Raising a lower bound one three-body moment at a time: one C=N bond of aminocarbene with its N–C–H3 angle at 180°

Aminocarbene (CH₃N, SMILES [CH]N), with its N–C–H3 angle set to 180°. Bond lengths in Å: C–N 1.30. We keep 4 electrons in 4 localized RHF/def2-SVP orbitals, and freeze the other 12. Filled in the mean field: 1 = σ(C–N), 2 = π(C–N). Empty: 3 = π*(C–N), 4 = σ*(C–N).

Let a_p and b_p remove an up and a down electron from orbital p, and E_pq = a_p†a_q + b_p†b_q. Then H = Σ h_pq E_pq + ½ Σ (pq|rs) (E_pq E_rs − δ_qr E_ps) is defined by these rounded integrals, with h_pq = h_qp and (pq|rs) = (qp|rs) = (rs|pq). Any others are set to zero. That can drop small repulsion integrals, apart from their mean field, which we add to h. With that and the rounding, this H is only a model of the active space. Energies are in millihartree.
h11 = −2905, h22 = −2136, h33 = −1564, h44 = −1515, h14 = 212, h23 = 160
(11|11) = 809, (11|22) = 577, (11|33) = 527, (11|44) = 740, (22|22) = 572, (22|33) = 443, (22|44) = 557, (33|33) = 559, (33|44) = 552, (44|44) = 739
(12|12) = 70, (13|13) = 27, (14|14) = 164, (23|23) = 102, (24|24) = 31, (34|34) = 46
(11|14) = −50, (11|23) = −29, (22|14) = −90, (22|23) = −95, (33|14) = 51, (33|23) = 50, (44|14) = −30, (44|23) = −20
(12|13) = 7, (12|24) = −18, (12|34) = 45, (13|24) = 23, (13|34) = 21, (14|23) = 98

E₀ is the lowest energy of this finite-basis H for N↑ = 2 up and N↓ = 2 down electrons. Write u_p = a_p†a_p and d_p = b_p†b_p for the occupations. ⟨H⟩ is linear in the moments, the expectation values of normal-ordered products, which make up the reduced density matrices (RDMs). As H is real, we can take the state to be real, so that a product and its adjoint have the same moment. We also average every state over exchanging up and down, so that ⟨d1⟩ = ⟨u1⟩ and so on. Minimizing ⟨H⟩ over all values of the moments that meet a chosen set of necessary conditions is a semidefinite program, and gives a lower bound (the variational 2-RDM method, or bootstrap).

The N-representability conditions that we impose are:
- Sum rules: ⟨(N↑ − 2)X⟩ = ⟨(N↓ − 2)X⟩ = 0, where X is 1, a_p†a_q or b_p†b_q.
- Products of occupations have the moments of some probability distribution over determinants. Any other moment has the box bounds ±0.5.
- The square O†O has ⟨O†O⟩ ≥ 0 for every real combination O of the operators in a chosen basis, so that their moment matrix ⟨A†B⟩ is positive semidefinite. It has a block for each way of changing N↑ and N↓, up to exchanging them: a†a (with b†b and 1), a†b, aa, ba, a†a†, a†b†, a and a†. Complete blocks give the P (pair), Q (hole pair) and G (particle–hole) conditions.

This H is small enough to diagonalize, so we do that first. To make a trial state, we take the main kets of the exact lowest state, and optimize and round their amplitudes. This trial state, which we don't normalize, gives an upper bound. In its kets, pq creates the singlet pair a_p†b_q† + a_q†b_p†, and pp creates a_p†b_p†.
ψ = 100|11 22⟩ − 11|11 33⟩ − 6|22 44⟩ + 5|11 23⟩ − 3|14 23⟩ − 2|11 44⟩ + 2|12 34⟩ + |14 33⟩ + |33 44⟩
Its energy is U ≈ −6568.670, and its correlation energy, counted from its first ket, is 36. The orbitals hold 1.99, 1.96, 0.04 and 0.02 electrons, each rounded separately. By the gap we mean U minus the lower bound, and by a gain or loss a rise or fall of the lower bound.

Let T be a product that moves one or two electrons, and let Π project on a pattern of occupations of some spin orbitals that T leaves alone, its spectators. The Cauchy–Schwarz inequality gives |⟨ΠT⟩| ≤ √(⟨ΠT†T⟩⟨ΠTT†⟩), which is the condition from a 2×2 moment matrix. For T = a1†a2, say, T†T = u2(1 − u1) and TT† = u1(1 − u2). So the right side has the probabilities of the determinants that ΠT acts on and leads to, and our distribution gives both. With one spectator for a T that moves two electrons, or two for a T that moves one, the left sides for all the patterns share a single new three-body moment z: the average of T times the spectators' occupations. Each confines z to an interval, and if the intervals don't meet, the minimizer is ruled out.

We start with these operators in the basis:
Complete blocks: a†a, a†b
We also impose all these inequalities whose left sides have only one- and two-body moments: those with no spectator, and with one for a T that moves one electron, leaving out any whose ΠT vanishes on every determinant. The bound is then −6571.189.

At each step we add one three-body moment with its inequalities. A candidate's conflict is the highest lower end of its intervals minus the lowest upper end, which is never positive in a true state. We work it out for every new moment whose patterns can all occur. Where it is positive, we shortlist the moments with the largest conflicts, the best by a cheap score that uses ψ, and a few at random. We try each candidate by solving again, and keep the best. Those that we show or work through are picked afterwards: the winner, and a random sample of the others. Choices are made before rounding, and ties or very near ties are broken arbitrarily. Gains, losses and computed bounds follow from the rounded gaps, so a very small gain or loss shows as zero. Moments, matrix entries, weights and other diagnostics are each rounded from unrounded values, so they can disagree in the last digits, or show as zero when small. Numbers are computed in floating point unless they are called proved. Proved bounds are rounded outwards, and the windows between them come from the printed numbers, as do percentages. By the minimizer we mean the optimal moments, taken near their analytic centre if they aren't unique.

Step 1. The gap is 2.519. We try 15 candidates, and show 9.
The off-diagonal moments that lower the minimizer's energy most, relative to ψ, are ⟨a1†b1†b4a4⟩ = −0.065 (−0.059 in ψ; coefficient 328 in ⟨H⟩, counting every term with this moment), ⟨a1†a2†a4a3⟩ = 0.035 (0.029 in ψ; coefficient −300 in ⟨H⟩), ⟨a1†b1†b3a3⟩ = −0.029 (0.000 in ψ; coefficient 54 in ⟨H⟩) and ⟨a1†a4⟩ = −0.0062 (−0.0049 in ψ; coefficient 848 in ⟨H⟩).
The minimizer's likeliest determinants, leaving out mirror images, have these probabilities (and in ψ): u1u2d1d2 0.97 (0.97), u1u3d1d3 0.012 (0.012), u2u4d2d4 0.0017 (0.0035), u1u3d2d4 0.0017 (0.0024), u1u2d1d3 0.0014 (0.0024), u1u2d3d4 0.0013 (0.0009), u3u4d3d4 0.0009 (0.0001).
(a) Take T = a2†b2†b4a4 and z = ⟨u1T⟩. The minimizer has ⟨T⟩ = −0.030 (−0.019 in ψ; coefficient 62 in ⟨H⟩).
For u1 = 1, |z| ≤ √(0.000011 × 0.97) = 0.003.
For u1 = 0, |⟨T⟩ − z| ≤ √(0.00093 × 0) = 0.000, so −0.030 ≤ z ≤ −0.030.
The conflict is 0.027, and adding z gains 0.749.
(b) Take T = a1†b4†b3a2 and z = ⟨u3T⟩. The minimizer has ⟨T⟩ = −0.00170 (−0.0010 in ψ; coefficient 180 in ⟨H⟩).
For u3 = 1, |z| ≤ √(0 × 0.0017) = 0.00000.
For u3 = 0, |⟨T⟩ − z| ≤ √(0.0017 × 0) = 0.00000, so −0.00170 ≤ z ≤ −0.00170.
The conflict is 0.00170, and adding z gains 0.375.
Other candidates:
T | spectators | conflict | gain
a1†a3†a4a2 | d1 | 0.00023 | 0.020
a1†b1†b4a4 | u2 | 0.010 | 0.532
a2†b2†b4a4 | u3 | 0.027 | 0.749
a3†b3†b4a4 | u1 | 0.0022 | 0.108
a3†b3†b4a4 | u2 | 0.0022 | 0.108
a1†b4†b3a2 | u4 | 0.0017 | 0.375
a3†b4†b3a4 | u1 | 0.00084 | 0.189
We keep T = a2†b2†b4a4 with spectator u1.

Step 2. The gap is 1.770. We try 15 candidates, and show 9.
(a) Take T = a1†b1†b3a3 and z = ⟨u2T⟩. The minimizer has ⟨T⟩ = −0.0273 (0.000 in ψ; coefficient 54 in ⟨H⟩).
For u2 = 1, |z| ≤ √(0.000102 × 0.973) = 0.0100.
For u2 = 0, |⟨T⟩ − z| ≤ √(0.00067 × 0.00028) = 0.0004, so −0.0277 ≤ z ≤ −0.0269.
The conflict is 0.0169, and adding z gains 0.279.
(b) Take T = a1†b2†b4a3 and z = ⟨d3T⟩. The minimizer has ⟨T⟩ = −0.0114 (−0.020 in ψ; coefficient 92 in ⟨H⟩).
For d3 = 1, |z| ≤ √(0.00067 × 0.0000052) = 0.0001.
For d3 = 0, |⟨T⟩ − z| ≤ √(0.0000364 × 0.97) = 0.0059, so −0.0173 ≤ z ≤ −0.0055.
The conflict is 0.0054, and adding z gains 0.017.
Other candidates:
T | spectators | conflict | gain
a1†b1†b3a3 | u4 | 0.017 | 0.279
a1†b1†b4a4 | u2 | 0.0048 | 0.160
a1†b1†b4a4 | u3 | 0.0048 | 0.160
a1†b3†b4a2 | u4 | 0.0019 | 0.085
a1†b3†b4a2 | d2 | 0.0019 | 0.088
a1†b4†b3a2 | d1 | 0.0012 | 0.108
a1†b4†b3a2 | d2 | 0.0012 | 0.108
We keep T = a1†b1†b3a3 with spectator u2.

Step 3. The gap is 1.491. We try 13 candidates, and show 7.
(a) Take T = a1†b2†b3a4 and z = ⟨d4T⟩. The minimizer has ⟨T⟩ = −0.04715 (−0.0486 in ψ; coefficient 392 in ⟨H⟩).
For d4 = 1, |z| ≤ √(0.000304 × 0.00218) = 0.00081.
For d4 = 0, |⟨T⟩ − z| ≤ √(0.002055 × 0.9748) = 0.04476, so −0.09191 ≤ z ≤ −0.00239.
The conflict is 0.00158, and adding z gains 0.016.
(b) Take T = a1†b3†b4a2 and z = ⟨u3T⟩. The minimizer has ⟨T⟩ = −0.0024 (−0.0033 in ψ; coefficient 180 in ⟨H⟩).
For u3 = 1, |z| ≤ √(0 × 0.012) = 0.0000.
For u3 = 0, |⟨T⟩ − z| ≤ √(0.0032 × 0) = 0.0000, so −0.0024 ≤ z ≤ −0.0024.
The conflict is 0.0024, and adding z gains 0.269.
Other candidates:
T | spectators | conflict | gain
a1†b1†b4a4 | u2 | 0.00088 | 0.034
a1†b2†b1a2 | u3 | 0.0013 | 0.111
a1†b2†b1a2 | u4 | 0.0013 | 0.111
a1†b2†b4a3 | u2 | 0.0034 | 0.013
a1†b2†b4a3 | u4 | 0.0034 | 0.013
We keep T = a1†b3†b4a2 with spectator u3.

Step 4. The gap is 1.222. We try 14 candidates, and show 6.
The minimizer's likeliest determinants, leaving out mirror images, have these probabilities (and in ψ): u1u2d1d2 0.97 (0.97), u1u3d1d3 0.012 (0.012), u2u4d2d4 0.0032 (0.0035), u1u3d2d4 0.0025 (0.0024), u1u2d1d3 0.0019 (0.0024), u1u2d3d4 0.0007 (0.0009), u1u4d2d3 0.0002 (0.0004).
(a) Take T = a1†b1†b3a2 and z = ⟨d2T⟩. The minimizer has ⟨T⟩ = 0.00080 (0.0000 in ψ; coefficient 28 in ⟨H⟩).
For d2 = 1, |z| ≤ √(0.0000120 × 0.0019) = 0.00015.
For d2 = 0, |⟨T⟩ − z| ≤ √(0.00031 × 0.000088) = 0.00017, so 0.00063 ≤ z ≤ 0.00097.
The conflict is 0.00048, and adding z gains 0.008.
(b) Take T = a1†b4†b1a4 and z = ⟨u2T⟩. The minimizer has ⟨T⟩ = 0.00321 (0.00301 in ψ; coefficient 328 in ⟨H⟩).
For u2 = 1, |z| ≤ √(0.00252 × 0.000746) = 0.00137.
For u2 = 0, |⟨T⟩ − z| ≤ √(0.000689 × 0.00246) = 0.00130, so 0.00191 ≤ z ≤ 0.00451.
The conflict is 0.00054, and adding z gains 0.082.
Other candidates:
T | spectators | conflict | gain
a1†b1†b4a4 | u2 | 0.00025 | 0.003
a3†b3†b4a4 | u2 | 0.0023 | 0.046
a1†b4†b2a3 | u4 | 0.00035 | 0.020
a1†b4†b2a3 | d3 | 0.00025 | 0.014
We keep T = a1†b4†b1a4 with spectator u2.

Step 5. The gap is 1.140. We try 13 candidates, and show 8.
(a) Take T = a1†b1†b4a4 and z = ⟨u2T⟩. The minimizer has ⟨T⟩ = −0.05822 (−0.0594 in ψ; coefficient 328 in ⟨H⟩).
For u2 = 1, |z| ≤ √(0.003004 × 0.9750) = 0.05412.
For u2 = 0, |⟨T⟩ − z| ≤ √(0.000424 × 0.01373) = 0.00241, so −0.06063 ≤ z ≤ −0.05581.
The conflict is 0.00169, and adding z gains 0.012.
(b) Take T = a1†b2†b3a4 and z = ⟨u3T⟩. The minimizer has ⟨T⟩ = −0.0485 (−0.04859 in ψ; coefficient 392 in ⟨H⟩).
For u3 = 1, |z| ≤ √(0.00049 × 0.0041) = 0.0014.
For u3 = 0, |⟨T⟩ − z| ≤ √(0.002021 × 0.973) = 0.0443, so −0.0928 ≤ z ≤ −0.0042.
The conflict is 0.0028, and adding z gains 0.005.
Other candidates:
T | spectators | conflict | gain
a1†b1†b4a4 | u3 | 0.0017 | 0.012
a1†b2†b3a4 | d4 | 0.0025 | 0.005
a3†b3†b4a4 | u2 | 0.0010 | 0.012
a1†b4†b3a2 | u3 | 0.00054 | 0.024
a1†b4†b3a2 | u4 | 0.00054 | 0.024
a1†b4†b3a2 | d2 | 0.00054 | 0.019
We keep T = a1†b4†b3a2 with spectator u3.

Step 6. The gap is 1.116. We try 12 candidates, and show 7.
(a) Take T = a1†b2†b1a2 and z = ⟨u3T⟩. The minimizer has ⟨T⟩ = 0.00176 (0.00194 in ψ; coefficient 140 in ⟨H⟩).
For u3 = 1, |z| ≤ √(0.000246 × 0.00229) = 0.00075.
For u3 = 0, |⟨T⟩ − z| ≤ √(0.00229 × 0.000246) = 0.00075, so 0.00101 ≤ z ≤ 0.00251.
The conflict is 0.00026, and adding z gains 0.005.
(b) Take T = a3†b4†b3a4 and z = ⟨u1T⟩. The minimizer has ⟨T⟩ = 0.00183 (0.00194 in ψ; coefficient 92 in ⟨H⟩).
For u1 = 1, |z| ≤ √(0.000246 × 0.00229) = 0.00075.
For u1 = 0, |⟨T⟩ − z| ≤ √(0.00231 × 0.000263) = 0.00078, so 0.00105 ≤ z ≤ 0.00261.
The conflict is 0.00030, and adding z gains 0.011.
Other candidates:
T | spectators | conflict | gain
a1†b1†b4a4 | u2 | 0.0011 | 0.004
a1†b1†b4a4 | u3 | 0.0011 | 0.004
a1†b2†b4a3 | u4 | 0.00062 | 0.000
a2†b4†b2a4 | u3 | 0.00029 | 0.008
a3†b4†b3a4 | u2 | 0.00030 | 0.011
We keep T = a3†b4†b3a4 with spectator u1.

With 6 three-body moments, the bound is −6569.775 and the gap is 1.105. We stop here, because our limited search finds no candidate that gains much, though a wider one might. This is what each of the earlier moments is now worth:
T | spectators | gain when added | loss if removed now
a2†b2†b4a4 | u1 | 0.749 | 0.507
a1†b1†b3a3 | u2 | 0.279 | 0.439
a1†b3†b4a2 | u3 | 0.269 | 0.096
a1†b4†b1a4 | u2 | 0.082 | 0.067
a1†b4†b3a2 | u3 | 0.024 | 0.009
Adding all the 234 other such moments whose patterns can all occur would leave a gap of 1.078.
For comparison, complete P, Q and G conditions with our distribution over determinants but none of these inequalities would leave a gap of 1.324. Adding the T1 and T2 conditions as well, ⟨O†O + OO†⟩ ≥ 0 for every cubic O, would leave 0.454.

The sum-of-squares certificate for the conditions that we chose, rounded to rational numbers and verified in exact arithmetic, proves E₀ ≥ −6569.775.

With the trial state, we have proved −6569.775 ≤ E₀ ≤ −6568.669, a window of 1.106, or 3.1% of ψ's correlation energy. Our earlier diagonalization gave E₀ ≈ −6569.117, so the lower bound is off by 0.658 and the upper by 0.448.